A sum of squares for an Anderson impurity model on the complete bipartite graph of 2 + 4 sites

The operator cᵢσ removes an electron of spin σ, with nᵢσ = c†ᵢσcᵢσ and nᵢ = nᵢ↑ + nᵢ↓. Summing over both spins, over all sites and over the bonds 1–3, 1–4, 1–5, 1–6, 2–3, 2–4, 2–5, 2–6, H = −Σ t(c†ᵢσcⱼσ + h.c.) + Σ U nᵢ↑nᵢ↓ + Σ ε nᵢ. There are N particles. Enclose the lowest eigenvalue E₀ for
  (a) t = 1; U = 6 on site 1 and 0 elsewhere; ε = −3 on site 1 and 0 elsewhere; N = 2
  (b) t = 1; U = 4 on site 1 and 0 elsewhere; ε = −4 on site 1 and 0 elsewhere; N = 5

Bounds are rounded outwards (lower ones down, upper ones up). Unless stated otherwise, percentages come from the rounded numbers as printed.

(a) The aim is to write the energy as a constant plus squares A†A, whose means cannot be negative. H is unchanged by complex conjugation, ↑ ↔ ↓ and the site permutations (3 4 5 6) and (3 4). Average the ground state over the group that these generate, and write ≃ between operators that then have equal means. Then H ≃ −6n₁↑ − 16c†₁↑c₃↑ − 16c†₂↑c₃↑ + 6n₁↑n₁↓. Take
  A₁ = 2c₁↑ + 6c₂↑ − 2c₄↑ − 9c₆↑ − n₁↓c₁↑
    A₁†A₁ = 4n₁↑ + 36n₂↑ + 4n₄↑ + 81n₆↑ − 3n₁↑n₁↓ + (12c†₁↑c₂↑ − 4c†₁↑c₄↑ − 18c†₁↑c₆↑ − 12c†₂↑c₄↑ − 54c†₂↑c₆↑ + 18c†₄↑c₆↑ − 6n₁↓c†₁↑c₂↑ + 2n₁↓c†₁↑c₄↑ + 9n₁↓c†₁↑c₆↑ + h.c.) ≃ 4n₁↑ + 36n₂↑ + 85n₃↑ + 24c†₁↑c₂↑ − 44c†₁↑c₃↑ − 132c†₂↑c₃↑ + 36c†₃↑c₄↑ − 3n₁↑n₁↓ − 12n₁↑c†₁↓c₂↓ + 22n₁↑c†₁↓c₃↓
  A₂ = 9c†₁↑ + 4c†₂↑ + 3c†₃↑ + 3c†₄↑ + 4c†₅↑ + 4c†₆↑ − 6n₁↓c†₁↑
    A₂†A₂ = 147 − 81n₁↑ − 72n₁↓ − 16n₂↑ − 9n₃↑ − 9n₄↑ − 16n₅↑ − 16n₆↑ + 72n₁↑n₁↓ − (36c†₁↑c₂↑ + 27c†₁↑c₃↑ + 27c†₁↑c₄↑ + 36c†₁↑c₅↑ + 36c†₁↑c₆↑ + 12c†₂↑c₃↑ + 12c†₂↑c₄↑ + 16c†₂↑c₅↑ + 16c†₂↑c₆↑ + 9c†₃↑c₄↑ + 12c†₃↑c₅↑ + 12c†₃↑c₆↑ + 12c†₄↑c₅↑ + 12c†₄↑c₆↑ + 16c†₅↑c₆↑ − 24n₁↓c†₁↑c₂↑ − 18n₁↓c†₁↑c₃↑ − 18n₁↓c†₁↑c₄↑ − 24n₁↓c†₁↑c₅↑ − 24n₁↓c†₁↑c₆↑ + h.c.) ≃ 147 − 153n₁↑ − 16n₂↑ − 50n₃↑ − 72c†₁↑c₂↑ − 252c†₁↑c₃↑ − 112c†₂↑c₃↑ − 146c†₃↑c₄↑ + 72n₁↑n₁↓ + 48n₁↑c†₁↓c₂↓ + 168n₁↑c†₁↓c₃↓
  A₃ = 3n₁↓ − 8c†₁↓c₄↓ + 4n₁↑n₁↓
    A₃†A₃ = 9n₁↓ + 64n₄↓ + 40n₁↑n₁↓ − 64n₁↓n₄↓ − (24c†₁↓c₄↓ + 32n₁↑c†₁↓c₄↓ + h.c.) ≃ 9n₁↑ + 64n₃↑ − 48c†₁↑c₃↑ + 40n₁↑n₁↓ − 64n₁↑n₃↑ − 64n₁↑c†₁↓c₃↓
  (Σn − 2) ≃ −2 + 2n₁↑ + 2n₂↑ + 8n₃↑, whose mean is 0
Let W = 4A₁†A₁ + A₂†A₂ + 4A₃†A₃ − 69(Σn − 2), and compare it with the energy term by term:
operator | coefficient in W | in 40H
c†₁↑c₃↑ | 4·(−44) − 252 + 4·(−48) = −620 | −640
c†₂↑c₃↑ | 4·(−132) − 112 = −640 | −640
n₁↑n₁↓ | 4·(−3) + 72 + 4·40 = 220 | 240
n₁↑ | 4·4 − 153 + 4·9 − 69·2 = −239 | −240
c†₁↑c₂↑ | 4·24 − 72 = 24 | 0
n₂↑ | 4·36 − 16 − 69·2 = −10 | 0
n₁↑c†₁↓c₂↓ | 4·(−12) + 48 = 0 | 0
n₃↑ | 4·85 − 50 + 4·64 − 69·8 = −6 | 0
c†₃↑c₄↑ | 4·36 − 146 = −2 | 0
n₁↑c†₁↓c₃↓ | 4·22 + 168 + 4·(−64) = 0 | 0
n₁↑n₃↑ | 4·(−64) = −256 | 0
1 | 147 − 69·(−2) = 285 | 0
So 40H ≃ W − 285 − n₁↑ + 10n₂↑ + 6n₃↑ − 24c†₁↑c₂↑ − 20c†₁↑c₃↑ + 2c†₃↑c₄↑ + 20n₁↑n₁↓ + 256n₁↑n₃↑. As ⟨W⟩ ≥ 0 and products of n's have means in [0, 1] and the other terms in [−½, ½], E₀ ≥ (−285 − 1 − 12 − 10 − 1)/40 = −7.725.

For an upper bound, fill the orbital (4, 3, 2, 2, 2, 2) with both spins. Then γᵢⱼ = ⟨c†ᵢcⱼ⟩ for one spin is the sum of vᵢvⱼ/|v|² over the orbitals v, so γ₁₁ = 16/41, γ₂₂ = 9/41, γ₃₃ = γ₄₄ = γ₅₅ = γ₆₆ = 4/41, γ₁₃ = γ₁₄ = γ₁₅ = γ₁₆ = 8/41, γ₂₃ = γ₂₄ = γ₂₅ = γ₂₆ = 6/41. By Wick's theorem, ⟨nᵢnⱼ⟩ = γᵢᵢγⱼⱼ − γᵢⱼ², without the last term for opposite spins, so ⟨n₁↑n₁↓⟩ = 256/1681. This gives −16·(8/41) − 16·(6/41) = −224/41 from the hopping, 6·(256/1681) = 1536/1681 from the interaction and −6·(16/41) = −96/41 from the site terms. So ⟨H⟩ ≤ −6.8911.

Hence −7.725 ≤ E₀ ≤ −6.8911, a gap of 15% of the energy that the trial state gains by hopping (5.463). Numerically (uncertified) E₀ ≈ −7.2139, so the lower bound has 61% of the slack. Of the unrounded lower bound's slack in the ground state, in shares rounded to add up, the squares in turn hold 3%, 8%, 1%, and the leftover terms 88%.

(b) Average as before. Then H ≃ −8n₁↑ − 16c†₁↑c₃↑ − 16c†₂↑c₃↑ + 4n₁↑n₁↓. Take
  A₁ = 6c₁↑ + 7c₂↑ − 5c₃↑ − 5c₄↑ − 5c₅↑ − 5c₆↑ + n₁↓c₁↑
    A₁†A₁ = 36n₁↑ + 49n₂↑ + 25n₃↑ + 25n₄↑ + 25n₅↑ + 25n₆↑ + 13n₁↑n₁↓ + (42c†₁↑c₂↑ − 30c†₁↑c₃↑ − 30c†₁↑c₄↑ − 30c†₁↑c₅↑ − 30c†₁↑c₆↑ − 35c†₂↑c₃↑ − 35c†₂↑c₄↑ − 35c†₂↑c₅↑ − 35c†₂↑c₆↑ + 25c†₃↑c₄↑ + 25c†₃↑c₅↑ + 25c†₃↑c₆↑ + 25c†₄↑c₅↑ + 25c†₄↑c₆↑ + 25c†₅↑c₆↑ + 7n₁↓c†₁↑c₂↑ − 5n₁↓c†₁↑c₃↑ − 5n₁↓c†₁↑c₄↑ − 5n₁↓c†₁↑c₅↑ − 5n₁↓c†₁↑c₆↑ + h.c.) ≃ 36n₁↑ + 49n₂↑ + 100n₃↑ + 84c†₁↑c₂↑ − 240c†₁↑c₃↑ − 280c†₂↑c₃↑ + 300c†₃↑c₄↑ + 13n₁↑n₁↓ + 14n₁↑c†₁↓c₂↓ − 40n₁↑c†₁↓c₃↓
  A₂ = 14c†₁↑ + 3c†₂↑ + 3c†₃↑ + 3c†₄↑ + 3c†₅↑ + 3c†₆↑ − 7n₁↓c†₁↑
    A₂†A₂ = 241 − 196n₁↑ − 147n₁↓ − 9n₂↑ − 9n₃↑ − 9n₄↑ − 9n₅↑ − 9n₆↑ + 147n₁↑n₁↓ − (42c†₁↑c₂↑ + 42c†₁↑c₃↑ + 42c†₁↑c₄↑ + 42c†₁↑c₅↑ + 42c†₁↑c₆↑ + 9c†₂↑c₃↑ + 9c†₂↑c₄↑ + 9c†₂↑c₅↑ + 9c†₂↑c₆↑ + 9c†₃↑c₄↑ + 9c†₃↑c₅↑ + 9c†₃↑c₆↑ + 9c†₄↑c₅↑ + 9c†₄↑c₆↑ + 9c†₅↑c₆↑ − 21n₁↓c†₁↑c₂↑ − 21n₁↓c†₁↑c₃↑ − 21n₁↓c†₁↑c₄↑ − 21n₁↓c†₁↑c₅↑ − 21n₁↓c†₁↑c₆↑ + h.c.) ≃ 241 − 343n₁↑ − 9n₂↑ − 36n₃↑ − 84c†₁↑c₂↑ − 336c†₁↑c₃↑ − 72c†₂↑c₃↑ − 108c†₃↑c₄↑ + 147n₁↑n₁↓ + 42n₁↑c†₁↓c₂↓ + 168n₁↑c†₁↓c₃↓
  A₃ = 7c†₂↑ + 4c†₃↑ + 4c†₄↑ + 4c†₅↑ + 4c†₆↑ + 4n₁↓c†₁↑
    A₃†A₃ = 113 + 16n₁↓ − 49n₂↑ − 16n₃↑ − 16n₄↑ − 16n₅↑ − 16n₆↑ − 16n₁↑n₁↓ − (28c†₂↑c₃↑ + 28c†₂↑c₄↑ + 28c†₂↑c₅↑ + 28c†₂↑c₆↑ + 16c†₃↑c₄↑ + 16c†₃↑c₅↑ + 16c†₃↑c₆↑ + 16c†₄↑c₅↑ + 16c†₄↑c₆↑ + 16c†₅↑c₆↑ + 28n₁↓c†₁↑c₂↑ + 16n₁↓c†₁↑c₃↑ + 16n₁↓c†₁↑c₄↑ + 16n₁↓c†₁↑c₅↑ + 16n₁↓c†₁↑c₆↑ + h.c.) ≃ 113 + 16n₁↑ − 49n₂↑ − 64n₃↑ − 224c†₂↑c₃↑ − 192c†₃↑c₄↑ − 16n₁↑n₁↓ − 56n₁↑c†₁↓c₂↓ − 128n₁↑c†₁↓c₃↓
Let W = A₁†A₁ + A₂†A₂ + A₃†A₃:
operator | in W | in 36H
c†₁↑c₃↑ | −240 − 336 = −576 | −576
c†₂↑c₃↑ | −280 − 72 − 224 = −576 | −576
n₁↑n₁↓ | 13 + 147 − 16 = 144 | 144
n₁↑ | 36 − 343 + 16 = −291 | −288
c†₁↑c₂↑ | 84 − 84 = 0 | 0
n₂↑ | 49 − 9 − 49 = −9 | 0
n₁↑c†₁↓c₂↓ | 14 + 42 − 56 = 0 | 0
n₃↑ | 100 − 36 − 64 = 0 | 0
c†₃↑c₄↑ | 300 − 108 − 192 = 0 | 0
n₁↑c†₁↓c₃↓ | −40 + 168 − 128 = 0 | 0
1 | 241 + 113 = 354 | 0
So 36H ≃ W − 354 + 3n₁↑ + 9n₂↑. Thus E₀ ≥ −59/6 ≥ −9.8334.

For an upper bound, take the product (unnormalized; a ket lists its sites' occupations 0, ↑, ↓ or 2, and its own creation operators stand in the order of those sites, ↑ before ↓):
  5|2↑0⟩ − 5|20↑⟩ − 3|↑20⟩ − 3|↑↑↓⟩ − 3|↑↓↑⟩ + 3|↑02⟩ + 6|↓↑↑⟩ − 2|02↑⟩ + 2|0↑2⟩ on sites 1, 3 and 6, with ⟨c†₁↑c₃↑⟩ = ⟨c†₁↓c₃↓⟩ = ⟨c†₁↑c₆↑⟩ = ⟨c†₁↓c₆↓⟩ = 21/65, ⟨n₁↑n₁↓⟩ = 5/13, ⟨n₁↑⟩ = ⟨n₁↓⟩ = 43/65
  4|200⟩ + 3|↑↓0⟩ + 3|↑0↓⟩ − 3|↓↑0⟩ − 3|↓0↑⟩ + 2|020⟩ + 2|0↑↓⟩ − 2|0↓↑⟩ + 2|002⟩ on sites 2, 4 and 5, with ⟨c†₂↑c₄↑⟩ = ⟨c†₂↓c₄↓⟩ = ⟨c†₂↑c₅↑⟩ = ⟨c†₂↓c₅↓⟩ = 6/17
The blocks are created one after another. Between two of them, hopping has mean 0, and densities are independent. This gives −8·(21/65) − 8·(6/17) = −5976/1105 from the hopping, 4·(5/13) = 20/13 from the interaction and −8·(43/65) = −344/65 from the site terms. So ⟨H⟩ ≤ −9.1619.

Hence −9.8334 ≤ E₀ ≤ −9.1619, a gap of 12% of the energy that the trial state gains by hopping (5.408). Numerically E₀ ≈ −9.5169, so the upper bound has 53% of the slack.